LiHe⁴⁺ at a bond length of 1 in a spheroidal cavity and in an electric field: a moment bootstrap for the energy, and which identities to add

An electron moves around two fixed nuclei on the z axis: A, of charge 3, at z = −0.5, and B, of charge 2, at z = 0.5. Its distances are a from A and b from B. An electric field of 8 is parallel to z. A hard wall confines it to a + b ≤ 2. E is the ground-state energy. In atomic units, without the constant Coulomb energy between A and B,
  H = −∇²/2 + V, with V = −3/a − 2/b + 8z.
A large variational calculation gives E ≈ −7.4360 (computed). The task is to prove a lower bound without a basis set.

Use the prolate spheroidal coordinates λ = a + b and μ = a − b, and let p = λ² − μ², so that 1 ≤ λ ≤ 2, −1 ≤ μ ≤ 1 and V = −10λ/p + 2μ/p + 4λμ. The lowest state is unique and has no nodes, so it is a function of λ and μ. With Δ = ∇²,
  |∇λ|² = 4(λ² − 1)/p, |∇μ|² = 4(1 − μ²)/p, ∇λ·∇μ = 0, Δλ = 8λ/p, Δμ = −8μ/p.

Let ψ be the lowest state, ⟨X⟩ the mean of X with weight |ψ|², and g = ∇ ln ψ. For any function f, ⟨f(H − E)⟩ = 0, which after integrating by parts reads
  ⟨f|g|²/2 + f(V − E) − Δf/4⟩ = 0.
For any vector field Y, integrating by parts gives
  ⟨Y·g + div Y/2⟩ = 0,
where div(h∇v) = ∇h·∇v + hΔv. Here Y and ∇f must stay bounded near the charges, have no jumps, and grow at most like a power, so that no boundary term is left. The bootstrap keeps a few of these identities, forgets that they come from a wave function, and allows any probability distribution of the configuration and of g that satisfies them. The bound is the lowest energy of any allowed distribution. An identity that this distribution already satisfies can't improve it alone. One that it violates may not either, if other distributions tie with it. To prove a bound, add the identities with multipliers, so that f and Y become sums. Completing the square in g gives
  ⟨f(V − E) − Δf/4 + div Y/2 − |Y|²/(2f)⟩ ≤ 0, provided that f ≥ 0.
So if the function in these brackets is nowhere negative with E₀ in place of E, then (E − E₀)⟨f⟩ ≥ 0, and E ≥ E₀. “Proved” means that this was verified rigorously for all configurations by Bernstein subdivision. Proved bounds are rounded down, and the gaps and their percentages come from the bounds and E as printed. Limits are for ε → 0⁺, and a vanishing probability can still add to a mean that is large there. The distributions are rounded, so they meet even the kept identities only to within about 3% of their terms.

Each round scans a list of 28 simple identities for single additions, taking each f with its matching Y. It also looks for groups, by adding all the identities up to some degree and, if they gain, dropping the least useful in turn. It sets aside additions that gain too little, are numerically doubtful, or would bring more than 6 new identities or 17 in all. Of the rest it keeps the one with the largest estimate of ln(old gap/new gap)/(n + 1), even if another has a better bound. Here n is the number of identities added, and the gap is to the computed E. Any other additions shown are picked afterwards, and only if their bounds are worse and don't nearly tie. The tests on the distributions also come afterwards, and play no part in the choice.

Start with (1) and (2):
  (1) f = 1: ⟨|g|²⟩/2 − 10⟨λ/p⟩ + 2⟨μ/p⟩ + 4⟨λμ⟩ − E = 0.
  (2) Y = ∇λ: ⟨∇λ·g⟩ + 4⟨λ/p⟩ = 0.
With f = 1 and Y = 3∇λ, E ≥ −25.4 is proved, which leaves a gap of 18 to the computed E.
The allowed distribution with the lowest energy is about this one (computed), which no wave function has:
  probability 1 at λ = 2, μ = −1 (at the wall, on the axis, 0.50 from A), with g = −3∇λ
  probability 4.7ε at λ = 1, μ = ε − 1 (at A), with g = −3∇λ

Round 1. Some of the candidate identities, tested on this distribution with E = −25.4:
  (3) Y = λμ∇μ: ⟨λμ∇μ·g⟩ + 2⟨λ/p⟩ − 6⟨λμ²/p⟩ = 0.
    Here the left side is 0 + 6.0 − 18.1 ≈ −12.1.
  (4) Y = λ∇λ: ⟨λ∇λ·g⟩ + 6⟨λ²/p⟩ − 2⟨1/p⟩ = 0.
    Here the left side is −24.0 + 22.1 − 5.4 ≈ −7.3.
  (5) Y = ∇μ: ⟨∇μ·g⟩ − 4⟨μ/p⟩ = 0.
    Here the left side is 0 + 10.7 ≈ 10.7.
Adding identities to those kept so far would give (computed):
  (3): E ≥ −13.1
  (4): E ≥ −22.6
  (5): E ≥ −20.5
Keep (3). With f = 1 and Y = 1.6∇λ − 1.6λμ∇μ, E ≥ −13.3 is proved, which leaves a gap of 5.9.
The allowed distribution with the lowest energy is about this one (computed), which no wave function has:
  probability 0.8 at λ = 2, μ = −0.8 (at the wall, 0.60 from A), with g = −1.6∇λ − 2.56∇μ
  probability 0.2 at λ = 1, μ = −0.83 (between A and B, 0.085 from A), with g = −1.6∇λ − 1.33∇μ

Round 2. Some of the candidate identities, tested on this distribution with E = −13.3:
  (6) Y = λ∇μ: ⟨λ∇μ·g⟩ − 4⟨λμ/p⟩ = 0.
    Here the left side is −2.82 + 3.66 ≈ 0.84.
  (7) Y = μ²∇μ: ⟨μ²∇μ·g⟩ + 4⟨μ/p⟩ − 8⟨μ³/p⟩ = 0.
    Here the left side is −1.29 − 2.90 + 3.92 ≈ −0.27.
  (8) f = λ²: ⟨λ²|g|²⟩/2 + 2⟨1/p⟩ − 6⟨λ²/p⟩ − 10⟨λ³/p⟩ + 2⟨λ²μ/p⟩ + 4⟨λ³μ⟩ − E⟨λ²⟩ = 0.
    Here the left side is 19.8 + 1.8 − 9.6 − 25.5 − 2.6 − 21.1 + 45.2 ≈ 8.0.
  (9) Y = λ²∇λ: ⟨λ²∇λ·g⟩ + 8⟨λ³/p⟩ − 4⟨λ/p⟩ = 0.
    Here the left side is −18.3 + 20.4 − 4.5 ≈ −2.4.
  (10) Y = λ²∇μ: ⟨λ²∇μ·g⟩ − 4⟨λ²μ/p⟩ = 0.
    Here the left side is −4.57 + 5.18 ≈ 0.61.
  (11) f = λ: ⟨λ|g|²⟩/2 − 2⟨λ/p⟩ − 10⟨λ²/p⟩ + 2⟨λμ/p⟩ + 4⟨λ²μ⟩ − E⟨λ⟩ = 0.
    Here the left side is 10.3 − 2.2 − 16.0 − 1.8 − 10.9 + 23.9 ≈ 3.3.
  (4) as above.
    Here the left side is −9.14 + 9.57 − 1.76 ≈ −1.33.
  (12) Y = λ³∇λ: ⟨λ³∇λ·g⟩ + 10⟨λ⁴/p⟩ − 6⟨λ²/p⟩ = 0.
    Here the left side is −36.6 + 44.5 − 9.6 ≈ −1.7.
  (5) as above.
    Here the left side is −1.94 + 2.90 ≈ 0.96.
Adding identities to those kept so far would give (computed):
  (4) and (11): E ≥ −12.7
  (5): E ≥ −12.6
  (6), (7), (8), (9), (10) and (12): E ≥ −10.1
Keep (6), (7), (8), (9), (10) and (12). Leaving one of them out would give, for example (computed):
  (6), (7), (8), (9) and (10) alone: E ≥ −11.9
  (6), (7), (8), (9) and (12) alone: E ≥ −10.8
With f = 1 − 0.203λ² and Y = (1.921 − 1.15λ² + 0.4λ³)∇λ + (2.15λ − 1.1λ² − 0.62λμ − 0.65μ²)∇μ, E ≥ −10.3 is proved, which leaves a gap of 2.9.
The allowed distribution with the lowest energy is about this one (computed), which no wave function has:
  probability 0.777 at λ = 1.397, μ = −0.62 (0.39 from A), with g = −1.27∇λ − 1.89∇μ
  probability 0.16 at λ = 2, μ = −1 (at the wall, on the axis, 0.50 from A), with g = −2.77∇λ − 2.61∇μ
  probability 0.041 at λ = 1.25, μ = −1 (on the axis, 0.13 from A), with g = −1.33∇λ − 1.6∇μ
  probability 0.012 at λ = 2, μ = −0.8 (at the wall, 0.60 from A), with g = −2.77∇λ − 2.53∇μ
  probability 0.01 at λ = 2, μ = 0.6 (at the wall, 0.70 from B), with g = −2.77∇λ + 5.73∇μ
  probability 0.42ε at λ = 1, μ = ε − 1 (at A), with g = −1.47∇λ − 1.28∇μ
  probability 0.098ε at λ = 1 + ε, μ = 1 (at B), with g = −1.47∇λ + 0.28∇μ

Round 3. Some of the candidate identities, tested on this distribution with E = −10.3:
  (13) f = μ: ⟨μ|g|²⟩/2 + 2⟨μ/p⟩ − 10⟨λμ/p⟩ + 2⟨μ²/p⟩ + 4⟨λμ²⟩ − E⟨μ⟩ = 0.
    Here the left side is −4.90 − 1.19 + 7.91 + 1.16 + 3.24 − 7.07 ≈ −0.85.
  (14) f = λ²μ: ⟨λ²μ|g|²⟩/2 + 2⟨μ/p⟩ − 4⟨λ²μ/p⟩ − 10⟨λ³μ/p⟩ + 2⟨λ²μ²/p⟩ + 4⟨λ³μ²⟩ − E⟨λ²μ⟩ = 0.
    Here the left side is −14.5 − 1.2 + 4.4 + 15.8 + 1.9 + 9.1 − 17.1 ≈ −1.6.
  (15) f = μ²: ⟨μ²|g|²⟩/2 − 2⟨1/p⟩ + 6⟨μ²/p⟩ − 10⟨λμ²/p⟩ + 2⟨μ³/p⟩ + 4⟨λμ³⟩ − E⟨μ²⟩ = 0.
    Here the left side is 4.23 − 1.77 + 3.47 − 7.30 − 0.81 − 2.55 + 5.26 ≈ 0.53.
  (16) Y = μ²∇λ: ⟨μ²∇λ·g⟩ + 4⟨λμ²/p⟩ = 0.
    Here the left side is −3.02 + 2.92 ≈ −0.10.
  (17) f = λμ: ⟨λμ|g|²⟩/2 − 10⟨λ²μ/p⟩ + 2⟨λμ²/p⟩ + 4⟨λ²μ²⟩ − E⟨λμ⟩ = 0.
    Here the left side is −8.3 + 10.9 + 1.5 + 5.3 − 10.8 ≈ −1.4.
  (4) as above.
    Here the left side is −7.59 + 9.47 − 1.77 ≈ 0.11.
  (18) Y = λμ∇λ: ⟨λμ∇λ·g⟩ + 6⟨λ²μ/p⟩ − 2⟨μ/p⟩ = 0.
    Here the left side is 5.97 − 6.56 + 1.19 ≈ 0.60.
  (5) as above.
    Here the left side is −2.28 + 2.38 ≈ 0.10.
Adding identities to those kept so far would give (computed):
  (15) and (16): E ≥ −10.10
  (13), (14) and (17): E ≥ −9.48
  (4): no gain (meaning under about 1% of what is left to gain)
  (17) and (18): E ≥ −10.06
  (5): E ≥ −9.99
Keep (13), (14) and (17). Leaving one of them out would give, for example (computed):
  (13) and (14) alone: E ≥ −9.95
  (13) and (17) alone: E ≥ −10.03
With f = 1 + 1.4μ − 0.17λ² − 2.4λμ + 0.9λ²μ and Y = (2.03 − 0.7λ² + 0.15λ³)∇λ + (2.8λ − 1.5λ² − 0.54λμ − 0.4μ²)∇μ, E ≥ −9.6 is proved, which leaves a gap of 2.2.
One more round was tried, but did not end in a better proved bound.

With 12 identities, the gap is 12% of the first one.